Delsarte–Yudin bounds for 8 particles on a circle with the dome-shaped repulsion max(0, 1 − (r/1.4)²)²

N = 8 classical particles lie on the unit circle in ℝ², and r is the chord between two. The energy E sums max(0, 1 − (r/1.4)²)² over all 28 pairs, and E₀ is its minimum. Particles may coincide.

Bounds are rounded outwards (lower ones down, upper ones up). Gaps and the slack on the trial come from the printed bounds, and shares of the slack are rounded so that they add up.

Write max(0, 1 − (r/1.4)²)² as f(t), with t = x·y = 1 − r²/2. For a pair at the angle θ put P_k(t) = cos kθ. By the addition theorem, each structure factor S_k = 1 + (1/4) Σ_pairs P_k(t) is a sum of squares. For h = Σ c_k P_k,
E = 32 c₀ − 4 h(1) + Σ_pairs (f − h) + 4 Σ_(k≥1) c_k S_k,
so E₀ ≥ 32 c₀ − 4 h(1) if h ≤ f and c₁, c₂, … ≥ 0. Numerically f = 0.247 + 0.421 P₁ + 0.251 P₂ + 0.0883 P₃ + 0.00177 P₄ − 0.0126 P₅ − 0.000756 P₆ + 0.00417 P₇ + … The negative P₅ term rules out h = f.

Linear programs find h, and interval arithmetic proves h ≤ f. The dual optimum (uncertified) gives a particle w partners at each contact point t, and its first negative S_k shows the least degree worth trying next. Up to degree 1 nothing beats h = 0 noticeably.
degree | t (w) with w ≥ 0.01 | f(t) | lower bound | next S_k ≤ −0.002 (k ≤ 30) | seconds
2 | −1 (2.5), 0.333 (4.5) | 0, 0.102 | 1.84 | S₃ = −5.3 | 0.04
3 | −0.823 (3.1), 0.274 (3.2), 1 (0.66) | 0, 0.067, 1 | 3.508 | S₆ = −0.78 | 0.05
6 | −0.809 (3.2), 0.309 (3.2), 1 (0.6) | 0, 0.087, 1 | 3.513 | – | 0.05

The best of 300 descents puts the particles on 5 sites, to within r = 0.02: 3 sites holding 2 and 2 sites holding 1. Pairs of sites lie at t = −0.960 (×1), −0.914 (×2), −0.530 (×2), 0.142 (×2), 0.271 (×2), 0.672 (×1). Its S_k start 0.068, 0.031, 0.010, 3.3, 3.9, 0.62, 0.044. Its verified energy gives 3.513 ≤ E₀ ≤ 3.830. Random positions average 6.923, so the correlation energy (the amount that the upper bound saves) is 3.093. Relative to the correlation energy, the gap is 64% at degree 2, 10% at 3 and 10% at 6.

A short certificate is exactly
h = 0.2341 + 0.421 P₁ + 0.26 P₂ + 0.084 P₃,
with h ≤ f proved on 10 subintervals. It has h(1) = 0.9991 against f(1) = 1, so E₀ ≥ 3.494. Its slack on the trial is 0.336. From unrounded values, the S_k supply 44.9% of that, including S₁ (34.4%) and S₂ (9.5%). The table shares out the rest, assigning the trial's pairs to the nearest local minimum of f − h.
t | P₁, P₂, P₃ | f | h | pairs | share of slack
−0.83 | −0.83, 0.378, 0.203 | 0 | −0.0001 | 12 | 33.6%
0.275 | 0.275, −0.849, −0.742 | 0.0677 | 0.0669 | 12 | 15.2%
1 | 1, 1, 1 | 1.0000 | 0.9991 | 4 | 6.3%

The same h gives E₀ ≥ 0.11705N² − 0.49955N for every N.
N | lower | trial's sites × occupancy | upper
6 | 1.216 | 6×1 | 1.440
7 | 2.238 | 2×2 + 3×1 | 2.654
8 | 3.494 | 3×2 + 2×1 | 3.830
9 | 4.985 | 4×2 + 1×1 | 5.225
10 | 6.7095 | 5×2 | 6.7396

Must particles come close? If all pairs have r ≥ r₀, h ≤ f is only needed there, and degree 30 gives E ≥ 3.635 for r₀ = 0.3, E ≥ 3.694 for r₀ = 0.4 and E ≥ 3.745 for r₀ = 0.5. The upper bound isn't exceeded, so this decides nothing.